Valence bonds for a Heisenberg magnet on a tree of five sites

Site i has spin sᵢ and spin vector Sᵢ (ħ = 1). Enclose the lowest level E₀ of total spin 1/2, for
  (a) H = S₁·S₂ + S₂·S₃ + 2S₂·S₄ + S₄·S₅, with all spins 1/2
  (b) H = 2S₁·S₂ + 2S₂·S₃ + S₂·S₄ + 2S₄·S₅, with all spins 1/2
  (c) H = 2S₁·S₂ + 2S₂·S₃ + 3S₂·S₄ + 2S₄·S₅, with all spins 1/2

Bounds, including those on percentages, are rounded outwards (lower ones down, upper ones up). Percentages come from the rounded numbers as printed.

(a) Let (i j) be the singlet ↑ᵢ↓ⱼ − ↓ᵢ↑ⱼ, and let the unpaired spin point up. A basis is a = (1 2)(3 4), b = (2 3)(4 5), c = (1 2)(4 5), d = (1 4)(2 3), e = (2 5)(3 4). The operator Tᵢⱼ = ½ − 2Sᵢ·Sⱼ is 1 minus the swap, and crossed bonds reduce by (1 3)(2 4) = (1 2)(3 4) + (1 4)(2 3) and (1 3)↑₂ = (1 2)↑₃ + (2 3)↑₁. It turns a, b, c, d, e into
  T₁₂: 2a, −c, 2c, −a, −a
  T₂₃: −d, 2b, −b, 2d, −b
  T₂₄: a + d, b + e, −a − b − d − e, a + d, b + e
  T₄₅: −c, 2b, 2c, −b, −b
Here H = 5/4 + K/2 with K = −T₁₂ − T₂₃ − 2T₂₄ − T₄₅, and
  Ka = −4a + c − d
  Kb = −6b + c − 2e
  Kc = 2a + 3b − 4c + 2d + 2e
  Kd = −a + b − 4d
  Ke = a − 2e

The characteristic polynomial is x⁵ + 20x⁴ + 150x³ + 524x² + 853x + 520 = (x² + 8x + 13)(x³ + 12x² + 41x + 40). At x = −6.9 − u, x³ + 12x² + 41x + 40 is −(u³ + 8.7u² + 18.23u + 0.089), which has no zero for u ≥ 0, and at x = −6.89 it has the other sign, about 0.092. The factor x² + 8x + 13 first vanishes at −4 − √3 ≈ −5.73. So the lowest root lies between −6.9 and −6.89. Hence −2.2 ≤ E₀ ≤ −2.195. The best single pairing, (1 3)(2 4), has −3/2, so resonance supplies between 31% and 32% of E₀.

(b) Here H = 7/4 + K/2 with K = −2T₁₂ − 2T₂₃ − T₂₄ − 2T₄₅, and
  Ka = −5a + 2c + d
  Kb = −9b + 2c − e
  Kc = a + 3b − 8c + d + e
  Kd = a + 2b − 5d
  Ke = 2a + 3b − e

The characteristic polynomial is x⁵ + 28x⁴ + 288x³ + 1336x² + 2692x + 1760 = (x² + 10x + 22)(x³ + 18x² + 86x + 80). At x = −10.6 − u, x³ + 18x² + 86x + 80 is −(u³ + 13.8u² + 41.48u + 0.136), and at x = −10.59 it is about 0.28. The factor x² + 10x + 22 first vanishes at −5 − √3 ≈ −6.73. So the lowest root lies between −10.6 and −10.59. Hence −3.55 ≤ E₀ ≤ −3.545. The best single pairing, (2 3)(4 5), has −3, so resonance supplies between 15% and 16% of E₀.

(c) Here H = 9/4 + K/2 with K = −2T₁₂ − 2T₂₃ − 3T₂₄ − 2T₄₅, and
  Ka = −7a + 2c − d
  Kb = −11b + 2c − 3e
  Kc = 3a + 5b − 8c + 3d + 3e
  Kd = −a + 2b − 7d
  Ke = 2a + b − 3e

The characteristic polynomial is x⁵ + 36x⁴ + 488x³ + 3096x² + 9156x + 10080 = (x² + 14x + 42)(x³ + 22x² + 138x + 240). At x = −12.49 − u, x³ + 22x² + 138x + 240 is −(u³ + 15.47u² + 56.4403u + 0.0590…), and at x = −12.48 it is about 0.50. The factor x² + 14x + 42 first vanishes at −7 − √7 ≈ −9.65. So the lowest root lies between −12.49 and −12.48. Hence −3.995 ≤ E₀ ≤ −3.99. The best single pairing, (2 3)(4 5), has −3, so resonance supplies between 24% and 25% of E₀.